The saturation field of a Heisenberg magnet on a graph of six sites and eleven bonds

Site i has spin sᵢ and spin vector Sᵢ (ħ = 1). When −BΣᵢ Sᵢᶻ is added, the fully polarized state is a ground state exactly when B ≥ B*. Enclose B* for
  (a) H = 2S₁·S₂ + 2S₁·S₃ + 2S₁·S₄ + 3S₁·S₅ + 2S₂·S₅ + 2S₂·S₆ + 2S₃·S₅ + 2S₃·S₆ + 2S₄·S₅ + 2S₄·S₆ + 3S₅·S₆, with all spins 1/2
  (b) H = S₁·S₂ + S₁·S₃ + S₁·S₄ + S₁·S₅ + S₂·S₅ + S₂·S₆ + S₃·S₅ + S₃·S₆ + S₄·S₅ + S₄·S₆ + S₅·S₆, with all spins 1
  (c) H = 3S₁·S₂ + 3S₁·S₃ + 3S₁·S₄ + 2S₁·S₅ + 3S₂·S₅ + 3S₂·S₆ + 3S₃·S₅ + 3S₃·S₆ + 3S₄·S₅ + 3S₄·S₆ + 2S₅·S₆, with spin 3/2 on sites 1 and 6; 2 on sites 2, 3, 4 and 5
  (d) H = S₁·S₂ + S₁·S₃ + S₁·S₄ + S₁·S₅ + S₂·S₅ + S₂·S₆ + S₃·S₅ + S₃·S₆ + S₄·S₅ + S₄·S₆ + S₅·S₆, with all spins 1/2

(a) Put nᵢ = sᵢ − Sᵢᶻ ≥ 0 and let J be the couplings. Counted from the polarized state, the energy is Σ Jnᵢnⱼ + Σ (B − Σⱼ Jsⱼ)nᵢ plus the transverse exchange. With |A|² = A†A, that exchange is the cross part of W/2, where
  W = (1/9)|2S₁⁺ + 9S₂⁺ + 2S₅⁺ + 2S₆⁺|² + (1/9)|2S₁⁺ + 9S₃⁺ + 2S₅⁺ + 2S₆⁺|² + (1/9)|2S₁⁺ + 9S₄⁺ + 2S₅⁺ + 2S₆⁺|² + (5/3)|S₁⁺ + S₅⁺ + S₆⁺|² + 3|S₁⁺ − S₆⁺|².
The rest of W is Σ κᵢSᵢ⁻Sᵢ⁺, and Sᵢ⁻Sᵢ⁺ = nᵢ(2sᵢ + 1 − nᵢ) ≤ 2sᵢnᵢ. Both W and Σ Jnᵢnⱼ are nonnegative and can be dropped. So no number of flips lowers the energy once B ≥ Σⱼ Jsⱼ + κᵢsᵢ at every site:
site | Σⱼ Jsⱼ | κᵢ | field
1 | 9/2 | 4/9 + 4/9 + 4/9 + 5/3 + 3 = 6 | 15/2
2 | 3 | 9 | 15/2
3 | 3 | 9 | 15/2
4 | 3 | 9 | 15/2
5 | 6 | 4/9 + 4/9 + 4/9 + 5/3 = 3 | 15/2
6 | 9/2 | 4/9 + 4/9 + 4/9 + 5/3 + 3 = 6 | 15/2
So B* ≤ 15/2.

One magnon, made by Σ uᵢSᵢ⁻, lowers the energy if B < Σ Jsᵢsⱼ(uᵢ − uⱼ)²/Σ sᵢuᵢ². With u = (−1, 0, 0, 0, 2, −1),
  B* ≥ [3·1² + (3/2)·3² + (3/2)·2²]/[1² + (1/2)·2²] = 15/2 = 7.5. The bounds meet, so B* = 15/2 = 7.5.

(b) Now
  W = (1/3)|S₁⁺ + 3S₂⁺ + S₅⁺ + S₆⁺|² + (1/3)|S₁⁺ + 3S₃⁺ + S₅⁺ + S₆⁺|² + (1/3)|S₁⁺ + 3S₄⁺ + S₅⁺ + S₆⁺|² + |S₁⁺ − S₆⁺|².
It is enough that B reach these fields:
site | Σⱼ Jsⱼ | κᵢ | field
1 | 4 | 1/3 + 1/3 + 1/3 + 1 = 2 | 6
2 | 3 | 3 | 6
3 | 3 | 3 | 6
4 | 3 | 3 | 6
5 | 5 | 1/3 + 1/3 + 1/3 = 1 | 6
6 | 4 | 1/3 + 1/3 + 1/3 + 1 = 2 | 6
So B* ≤ 6.

With u = (2, −1, −1, −1, −1, 2),
  B* ≥ [8·3²]/[2·2² + 4·1²] = 6. The bounds meet, so B* = 6.

(c) Now
  W = |S₁⁺ + 3S₂⁺ + S₅⁺ + S₆⁺|² + |S₁⁺ + 3S₃⁺ + S₅⁺ + S₆⁺|² + (1/10)|6S₄⁺ + 5S₅⁺|² + (1/15)|5S₁⁺ + 9S₄⁺ + 5S₆⁺|² + (11/3)|S₁⁺ − S₆⁺|².
It is enough that B reach these fields:
site | Σⱼ Jsⱼ | κᵢ | field
1 | 22 | 1 + 1 + 5/3 + 11/3 = 22/3 | 33
2 | 15 | 9 | 33
3 | 15 | 9 | 33
4 | 15 | 18/5 + 27/5 = 9 | 33
5 | 24 | 1 + 1 + 5/2 = 9/2 | 33
6 | 22 | 1 + 1 + 5/3 + 11/3 = 22/3 | 33
So B* ≤ 33.

With u = (6, −5, −5, −5, 6, 6),
  B* ≥ [90·11²]/[5·6² + 6·5²] = 33. The bounds meet, so B* = 33.

(d) Now
  W = (1/3)|S₁⁺ + 3S₂⁺ + S₅⁺ + S₆⁺|² + (1/3)|S₁⁺ + 3S₃⁺ + S₅⁺ + S₆⁺|² + (1/3)|S₁⁺ + 3S₄⁺ + S₅⁺ + S₆⁺|² + |S₁⁺ − S₆⁺|².
It is enough that B reach these fields:
site | Σⱼ Jsⱼ | κᵢ | field
1 | 2 | 1/3 + 1/3 + 1/3 + 1 = 2 | 3
2 | 3/2 | 3 | 3
3 | 3/2 | 3 | 3
4 | 3/2 | 3 | 3
5 | 5/2 | 1/3 + 1/3 + 1/3 = 1 | 3
6 | 2 | 1/3 + 1/3 + 1/3 + 1 = 2 | 3
So B* ≤ 3.

With u = (2, −1, −1, −1, −1, 2),
  B* ≥ [2·3²]/[2² + 2·1²] = 3. The bounds meet, so B* = 3.